Flux 0 or π in the spinless t–V model on the zigzag ladder

Spinless fermions move on an infinite one-dimensional lattice. The bonds are of two types:
  α (first neighbours): j–(j+1), with t = 1, V = 2
  β (second neighbours): j–(j+2), with t = 0.5, V = 1
Each site has four bonds.

  H = Σ_bonds [−t T_ij + V n_i n_j],

with T_ij = c†_i c_j + h.c. and n_i = c†_i c_i. In a second model t has the opposite sign on j–(j+1) and j–(j+2), in every cell. Which has the lower ground-state energy per site e, at n = 1/4, 1/3, 1/2, 2/3 and 3/4 fermions per site?

Bounds are rounded outwards (lower ones down, upper ones up). Gaps come from the printed numbers.

Only the product of signs around a ring matters. The mean diagonal element of the k-th power of the matrix −t_ij sums closed walks of k steps. For k = 2 to 5 it is 2.5, −3, 12.375 and −27.5 in the first model, and 2.5, 3, 12.375 and 27.5 in the second, so rings of three sites tell them apart.

Lower bounds come from Anderson's argument. In a symmetry-averaged state equivalent terms have equal means, so one cell of H − μ Σ n_i has the same mean as any cluster operator h with the same total coefficient for each type of term. That mean is at least the lowest level of h over all particle numbers. In the second model the symmetries may change signs of c, so within a type a hopping on a reversed bond counts with a minus sign. The coefficients are optimized on the sites 0 1 2 3 4 5, and then on 0 1 2 3 4 5 6 7 8 9 10 11 12, in 2 s a point. Upper bounds are from matrix-product states of bond dimension up to 56. The gap between the two is given relative to the energy that the upper bound gains over uncorrelated sites, filled at random.

For the first model at n = 1/2, with sites numbered from 1 as listed, the coefficients on six sites, at μ = 3.95, round to
  h = −0.23(T_12 + T_56)/2 − 0.6(T_23 + T_45)/2 − 0.17 T_34 − 0.33(T_13 + T_46)/2 − 0.17(T_24 + T_35)/2 + 0.02(n_1 n_2 + n_5 n_6)/2 + 0.69(n_2 n_3 + n_4 n_5)/2 + 1.29 n_3 n_4 − 0.01(n_1 n_3 + n_4 n_6)/2 + 1.01(n_2 n_4 + n_3 n_5)/2 − 0.08(n_1 + n_6)/2 − 1.34(n_2 + n_5)/2 − 2.53(n_3 + n_4)/2.
With 0, 1, 2, … fermions the lowest levels are about 0.00, −1.62, −2.122, −2.124, −2.120, −2.06, −0.95. The proved minimum gives e ≥ −2.1239 + 3.95 × 0.5 = −0.1489. A separate certificate, not shown, has less rounded coefficients, and its own minimum over all particle numbers gives −0.1477.

For the second, the coefficients on six sites, at μ = 2.06, round to
  h = 0.24(T_12 + T_56)/2 + 0.59(T_23 + T_45)/2 + 0.17 T_34 + 0.33(T_13 + T_46)/2 + 0.17(T_24 + T_35)/2 + 0.02(n_1 n_2 + n_5 n_6)/2 + 0.7(n_2 n_3 + n_4 n_5)/2 + 1.28 n_3 n_4 + (n_2 n_4 + n_3 n_5)/2 + 0.06(n_1 + n_6)/2 − 0.38(n_2 + n_5)/2 − 1.74(n_3 + n_4)/2.
The levels are about 0.00, −1.11, −1.166, −1.178, −1.176, −0.67, 0.94. The proved minimum gives e ≥ −1.1779 + 2.06 × 0.5 = −0.1479. A separate certificate with less rounded coefficients gives −0.1477.

The table's other lower bounds, including all those on 13 sites, come from separate certificates that are not shown. Unless stated otherwise, what follows uses the better lower bound in each row.
n | model | lower bound, 6 sites | lower bound, 13 sites | upper bound | uncorrelated sites | gap
1/4 | first | −0.6047 | −0.5709 | −0.5582 | 0.1875 | 1.7%
1/4 | second | −0.3198 | −0.3048 | −0.2995 | 0.1875 | 1.1%
1/3 | first | −0.6170 | −0.5540 | −0.5408 | 0.3333 | 1.5%
1/3 | second | −0.3361 | −0.3154 | −0.3099 | 0.3333 | 0.86%
1/2 | first | −0.1477 | −0.1119 | −0.1038 | 0.7500 | 0.95%
1/2 | second | −0.1477 | −0.1119 | −0.1038 | 0.7500 | 0.95%
2/3 | first | 0.6639 | 0.6846 | 0.6901 | 1.3333 | 0.86%
2/3 | second | 0.3830 | 0.4460 | 0.4592 | 1.3333 | 1.5%
3/4 | first | 1.1802 | 1.1951 | 1.2005 | 1.6875 | 1.1%
3/4 | second | 0.8953 | 0.9291 | 0.9418 | 1.6875 | 1.7%

The second energy minus the first lies, at
  n = 1/4: between −0.3048 + 0.5582 = 0.2534 and −0.2995 + 0.5709 = 0.2714, so the first model is lower.
  n = 1/3: between −0.3154 + 0.5408 = 0.2254 and −0.3099 + 0.5540 = 0.2441, so the first model is lower.
  n = 1/2: between −0.1119 + 0.1038 = −0.0081 and −0.1038 + 0.1119 = 0.0081, so these bounds do not decide. The energies are in fact equal: up to signs of c the second model reverses every t, and so does particle–hole conjugation.
  n = 2/3: between 0.4460 − 0.6901 = −0.2441 and 0.4592 − 0.6846 = −0.2254, so the second model is lower.
  n = 3/4: between 0.9291 − 1.2005 = −0.2714 and 0.9418 − 1.1951 = −0.2533, so the second model is lower.
The 6-site bounds already decide n = 1/4, 1/3, 2/3 and 3/4. By continuity the two energies cross between n = 1/3 and 2/3.